A band-filling lower bound for the Kondo lattice model on the triangular lattice at n = 2/3

Spin-½ electrons move on an infinite two-dimensional lattice. Each site i also has a localized spin ½, labelled i′. The bond vectors, in the lattice basis, are (1,0), (0,1), (1,1). Each site has six bonds.

  H = −Σ_bonds t T_ij + Σ_sites J_K S_i·S_i′,

with T_ij = Σ_σ (c†_iσ c_jσ + h.c.), n_i = n_i↑ + n_i↓ and S_i the spin at i. Here t = 1 and J_K = 6. There are n = 2/3 electrons per site, and e is the ground-state energy per site. How well does Pauli's principle for composite fermions bound e?

Bounds are rounded outwards (lower ones down, upper ones up). Gaps and percentages come from the printed numbers.

All sites are equivalent, so a ground state averaged over lattice symmetries and spin rotations has ⟨n_iσ⟩ = 1/3. Let F_i = (S_i′·σ)c_i, with σ the Pauli matrices, and y = S_i·S_i′. Summed over spin, c†F = 2y and F†F = (3/4)n_i − 2y. The mean anticommutators are 1 for c and 3/4 − 2⟨y⟩ for F, with no cross term, and ⟨y⟩ ≥ −1/2 makes the latter at most 7/4. For any μ and λ, H − (μ − 3λ/4)N is a quadratic form in (c, F), and each level ε of the hopping matrix gives it the block [[ε − μ, 1.5 + λ/2], [1.5 + λ/2, λ]]. Since 0 ≤ A†A ≤ {A, A†} for any sum A of these operators, the matching block of occupations lies between 0 and diag(1, 7/4). Its least energy f is the sum of the negative eigenvalues of that diagonal matrix times the form's block. They solve E² − τE + D = 0, with τ the product's trace and D its determinant. With both spins,
  e ≥ (2/3)μ − 0.5λ + 2 avg f(ε),
where avg is the mean over the levels.

The band is ε = −2 cos k₁ − 2 cos k₂ − 2 cos(k₁ + k₂). Let w sum the products of t over the walks of j steps from the origin to each site. By j:
    1: 1 on (−1,−1), (−1,0), (0,−1), (0,1), (1,0), (1,1). Σw² = 6.
    2: 6 on (0,0); 2 on (−2,−1), (−1,−2), (−1,−1), (−1,0), (−1,1), (0,−1), (0,1), (1,−1), (1,0), (1,1), (1,2), (2,1); 1 on (−2,−2), (−2,0), (0,−2), (0,2), (2,0), (2,2). Σw² = 90.
    3: 15 on 6 sites; 12 on (0,0); 6 on 12 sites; 3 on 12 sites; 1 on 6 sites. Σw² = 2040.
    4: 90 on (0,0); 60 on 6 sites; 48 on 6 sites; 34 on 6 sites; 16 on 12 sites; 12 on 6 sites; 6 on 6 sites; 4 on 12 sites; 1 on 6 sites. Σw² = 54810.
    5: 360 on (0,0); 340 on 6 sites; 220 on 6 sites; 200 on 6 sites; 120 on 12 sites; 75 on 6 sites; 40 on 6 sites; 35 on 12 sites; 20 on 6 sites; 10 on 12 sites; 5 on 12 sites; 1 on 6 sites. Σw² = 1588356.
    6: 2040 on (0,0); 1680 on 6 sites; 1320 on 6 sites; 1095 on 6 sites; 690 on 12 sites; 530 on 6 sites; 330 on 6 sites; 270 on 12 sites; 156 on 6 sites; 90 on 12 sites; 66 on 12 sites; 30 on 6 sites; 20 on 6 sites; 15 on 12 sites; 6 on 12 sites; 1 on 6 sites. Σw² = 47977776.
The moment M_j = avg ε^j is (−1)^j w at the start, and M_2j = Σw². These and longer walks give M_1 = 0, M_2 = 6, M_3 = −12, M_4 = 90, M_5 = −360, M_6 = 2040, M_7 = −10080 and M_8 = 54810.

A site's |t| add up to 6, so x = ε/6 lies in [−1, 1], and any polynomial p(x) ≤ f there gives a bound. It suffices that p ≤ 0, p ≤ τ and p² − τp + D ≥ 0, which exact root isolation confirms. The mean of x^j is M_j/6^j.
  μ = −2.8, λ = 0.7: τ = ε + 4.025, D = 1.225ε − 2.559375, p = −1.84x² + 2.033x − 0.562, and −133/60 + 2(−0.562 − 1.84 × 1/6) gives e ≥ −3.9540.
  μ = −2.7, λ = 0.8: τ = ε + 4.1, D = 1.4ε − 2.5375, p = −0.367x⁴ − 0.738x³ − 1.977x² + 2.287x − 0.548, and −2.2 + 2(−0.548 − 1.977 × 1/6 − 0.738 × (−1/18) − 0.367 × 5/72) gives e ≥ −3.9240.
  μ = −2.7, λ = 0.7: τ = ε + 3.925, D = 1.225ε − 2.681875, p = −1.654x⁶ − 3.179x⁵ − 1.17x⁴ + 0.541x³ − 1.462x² + 2.144x − 0.599, and −2.15 + 2(−0.599 − 1.462 × 1/6 + 0.541 × (−1/18) − 1.17 × 5/72 − 3.179 × (−5/108) − 1.654 × 85/1944) gives e ≥ −3.9083.
For the last, with each entry rounded from its exact value:
ε | τ | D | roots | f | p
−6 | −2.075 | −10.032 | −4.370, 2.295 | −4.370 | −4.391
−4.5 | −0.575 | −8.194 | −3.164, 2.589 | −3.164 | −3.168
−3 | 0.925 | −6.357 | −2.101, 3.026 | −2.101 | −2.104
−1.5 | 2.425 | −4.519 | −1.235, 3.660 | −1.235 | −1.237
0 | 3.925 | −2.682 | −0.594, 4.519 | −0.594 | −0.599
1.5 | 5.425 | −0.844 | −0.151, 5.576 | −0.151 | −0.154
3 | 6.925 | 0.993 | 0.147, 6.778 | 0 | −0.023
4.5 | 8.425 | 2.831 | 0.351, 8.074 | 0 | −1.004
6 | 9.925 | 4.668 | 0.495, 9.430 | 0 | −5.379

Upper bounds come from trial states. Uncorrelated sites, filled at random so as to minimize just the on-site terms, have energy −3. A Fermi sea among frozen local spins (hardly any net spin) gives e ≤ −2.3829. Separate strips holding 2/3 of the bonds, in matrix-product states of bond dimension 120, give e ≤ −3.5295. A gap is the distance from a lower bound to −3.5295, relative to the energy −3 + 3.5295 = 0.5295 gained over the uncorrelated sites.

Higher degrees use longer walks:
highest degree allowed | μ | λ | lower bound | gap | seconds
2 | −2.8 | 0.7 | −3.9540 | 80% | 0.1
4 | −2.7 | 0.8 | −3.9240 | 75% | 0.1
6 | −2.7 | 0.7 | −3.9083 | 72% | 0.1
8 | −2.63 | 0.73 | −3.9024 | 70% | 0.2
12 | −2.68 | 0.76 | −3.8979 | 70% | 0.3
16 | −2.69 | 0.77 | −3.8940 | 69% | 0.4
24 | −2.68 | 0.76 | −3.8922 | 68% | 0.9

Bounding the two parts of H separately gives −2.0333 for the free band (at degree 24) and −3 for the on-site term, or −5.0333 together, a gap of 284%. The table's last row closes 76% of that. With λ = 0, which leaves out the identity for F†F, degree 24 gives −4.3530 in place of −3.8922.

Anderson's bound instead spreads one cell of H − μN over equivalent terms of an operator h on the sites 00 01 10 11, numbered from 1, and takes its lowest level over all particle numbers. Sites are named by position, so 10 is the site at (1,0). The best weights, at μ = −3.81, round to
  h = −2.12(T_12 + T_13 + T_24 + T_34)/4 − 0.88 T_14 + 4.09(S_1·S_1′ + S_4·S_4′)/2 + 1.91(S_2·S_2′ + S_3·S_3′)/2 + 2.72(n_1 + n_4)/2 + 1.09(n_2 + n_3)/2.
With 0, 1, 2, … electrons the lowest levels are about 0.00, −1.41, −1.806, −1.807, −1.50, −0.21, 1.19, 4.06, 7.62. The proved minimum gives e ≥ −1.8066 − 3.81 × 2/3 = −4.3466. A separate certificate, not shown, has less rounded coefficients, and its own minimum over all particle numbers gives −4.3464.
Below, n varies, and new upper bounds are from mean-field states or uncorrelated sites.
n | separate parts | degree 24 | cluster | upper bound
1/4 | −2.3149 | −1.9201 | −2.2729 | −1.3231
1/2 | −4.0900 | −3.2120 | −3.6725 | −2.2500
2/3 | −5.0333 | −3.8922 | −4.3464 | −3.5295
3/4 | −5.4466 | −4.1945 | −4.6560 | −3.3750
1 | −6.4912 | −4.9792 | −5.1855 | −4.5000
The cluster never beats the degree-24 bound here.

Result: −3.8922 ≤ e ≤ −3.5295, a gap of 68%. The lower bound comes from band filling at degree 24, by a separate certificate that is not shown.